The saturation field of the ionic Hubbard model on the trimerized chain

Spin-½ electrons move on an infinite one-dimensional lattice with sites A, B, C, D, E and F in each cell. Each cell's bonds, with the far end's cell offset in brackets, are of three types:
  α (in trimers): A–B, B–C, with t = 1
  β (in trimers): D–E, E–F, with t = 1
  γ (between trimers): C–D, F–A(1), with t = 0.5
Each site has two bonds.

  H = −Σ_bonds t T_ij + Σ_sites [U d_i + ε n_i],

with T_ij = Σ_σ (c†_iσ c_jσ + h.c.), n_i = n_i↑ + n_i↓ and d_i = n_i↑ n_i↓. Here U = 12; ε = 0.5 on A, C and E; ε = −0.5 on B, D and F. There is n = 1 electron per site. A field adds −ω times the total Sᶻ. What is the least ω = ω_c at which the state with all spins up is a ground state?

Bounds are rounded outwards (lower ones down, upper ones up), and Lanczos's values of Δ up. Percentages come from the printed bounds.

A lower bound on ω_c. The polarized state cannot hop, and is an eigenstate of H with energy 0 per site. If one flipped spin changes H by Δ, a dilute gas of them wins for ω < −Δ. Apply −S⁻_A + 2 S⁻_B − S⁻_C + S⁻_D − 2 S⁻_E + S⁻_F, summed over the cells R with phase exp(ikR) at k = 0. Lanczos's recursion from this state has the diagonal elements 0, 12, 4860/409, ≈5.9482, ≈7.5203 and squared couplings 19/3, 409/114, ≈2.8029, ≈38.655. Numbers marked ≈ are rounded from exact fractions, which the later steps use. Two vectors give Δ = 6 − √(36 + 19/3) ≤ −0.5064, and further ones −0.5179, −0.5183 and −0.5197.
A larger basis has every configuration, up to translation, that H reaches in a few steps from a flip within one site. With 150 of them, the lowest Δ is about −0.521 at k = 0, −0.521 at π/6, −0.519 at π/3, −0.517 at π/2, −0.514 at 2π/3, −0.511 at 5π/6 and −0.507 at π. At k = 0 the proved bounds are:
steps | configurations | ω_c is at least
1 | 18 | 0.5125
2 | 30 | 0.5208
3 | 42 | 0.5209
Going on to 150 configurations adds nothing at this precision.
The flip can also fall apart. A hole at k = 0 changes H by at most −1.7587, and a distant down electron at k = 0 by at most 10.2413, which together prove nothing.

An upper bound. Spread the terms of one cell of H − ωSᶻ − μ Σ n_i over equivalent places in a cluster operator h, or in several (I, II, …). The whole is then a positive sum of symmetric copies of these, so if all spins up is lowest in each, it is an exact ground state. The table has the least ω for which this was proved, with each type of term's total shared equally and with the shares optimized. In equal sharing, each of several clusters counts once for every symmetric copy that it has per cell. The equivalent sites are A ~ C and D ~ F. Sites are named by position, so B1 is site B of cell 1.
row | sites | bonds | equal weights | optimized | excess over 0.5209 | seconds
(a) | A0 B0; D0 E0; C0 D0 | 1α; 1β; 1γ | 1.218 | 0.885 | 70% | 0.1
(b) | B0 C0 D0; D0 E0 F0 | 1α 1γ; 2β | 0.858 | 0.670 | 29% | 0.2
(c) | B0 C0 D0 E0 | 1α 1β 1γ | 0.669 | 0.669 | 28% | <0.1
(d) | A0 B0 C0 D0 E0 | 2α 1β 1γ | 0.664 | 0.652 | 25% | 0.3
(e) | A0 B0 C0 D0 E0 F0 | 2α 2β 1γ | 0.610 | 0.522 | 0.21% | 0.8
(f) | B0 C0 D0 E0 F0 A1 B1 | 2α 2β 2γ | 0.652 | 0.652 | 25% | 2

Row (a), with sites numbered from 1 as listed, has bonds α 12 in I, β 12 in II and γ 12 in III. At ω = 0.89 and μ = 3.674, take
  h on I = −2 T_12 + 17.769 d_1 + 12 d_2 − 5.821 n_1 − 4.174 n_2 − 1.185 Sᶻ_1 − 0.89 Sᶻ_2.
  h on II = −2 T_12 + 17.766 d_1 + 12 d_2 − 7.291 n_1 − 3.174 n_2 − 1.185 Sᶻ_1 − 0.89 Sᶻ_2.
  h on III = −T_12 + 6.231 d_1 + 6.234 d_2 − 0.527 n_1 − 1.057 n_2 − 0.595 Sᶻ_1 − 0.595 Sᶻ_2.
All spins up has −11.0325, −11.5025 and −2.179. With Sᶻ lower by ½, 1, 3/2, … the lowest levels exceed that by about 3.32, 0.005, 4.42, 2.08 on I; 2.83, 0.005, 3.97, 2.08 on II; 0.05, 0.005, 0.65, 1.19 on III. So ω_c ≤ 0.89. The table's 0.885 has a separate certificate, not shown, with less rounded coefficients.

Row (b) has bonds α 12, γ 23 in I and β 12 23 in II. At ω = 0.67 and μ = 7.5, take
  h on I = −2 T_12 − T_23 + 24 d_2 + 12 d_1 + 7.998 d_3 − 14 n_2 − 8 n_1 − 6.016 n_3 − 1.34 Sᶻ_2 − 0.67 Sᶻ_1 − 0.421 Sᶻ_3.
  h on II = −2(T_12 + T_23)/2 + 16.002(d_1 + d_3)/2 + 12 d_2 − 9.984(n_1 + n_3)/2 − 7 n_2 − 0.919(Sᶻ_1 + Sᶻ_3)/2 − 0.67 Sᶻ_2.
All spins up has −29.2315 and −17.7785. The levels exceed that by about 2.05, 0.0007, 2.07, 0.35, 4.03, 2.43 on I; 2.53, 0.0003, 2.63, 0.40, 3.61, 1.59 on II. So ω_c ≤ 0.67.

Row (e) has bonds α 12 23, β 45 56, γ 34. At ω = 0.53 and μ = 5.998, take
  h = −0.493 T_12 − 1.507 T_23 − 1.508 T_45 − 0.492 T_56 − T_34 − 0.109 d_1 + 24.109 d_3 + 12 d_2 + 24.133 d_4 − 0.133 d_6 + 12 d_5 + 0.061 n_1 − 11.057 n_3 − 6.498 n_2 − 13.06 n_4 + 0.064 n_6 − 5.498 n_5 − 0.225 Sᶻ_1 − 0.835 Sᶻ_3 − 0.53 Sᶻ_2 − 0.835 Sᶻ_4 − 0.225 Sᶻ_6 − 0.53 Sᶻ_5.
All spins up has −37.578. The levels exceed that by about 0.005, 0.009, 0.02, 0.05, 0.16, 0.28, 0.46, 0.66, 1.60, 1.81, 2.96, 3.18. So ω_c ≤ 0.53. The table's 0.522 has a separate certificate.

Row (e) is best, and equal weights reach only 0.61. Result: 0.5209 ≤ ω_c ≤ 0.522. So no larger complex can lie more than 0.0011 per flip below the best of the trial states. The upper bound comes from the separate certificate for row (e).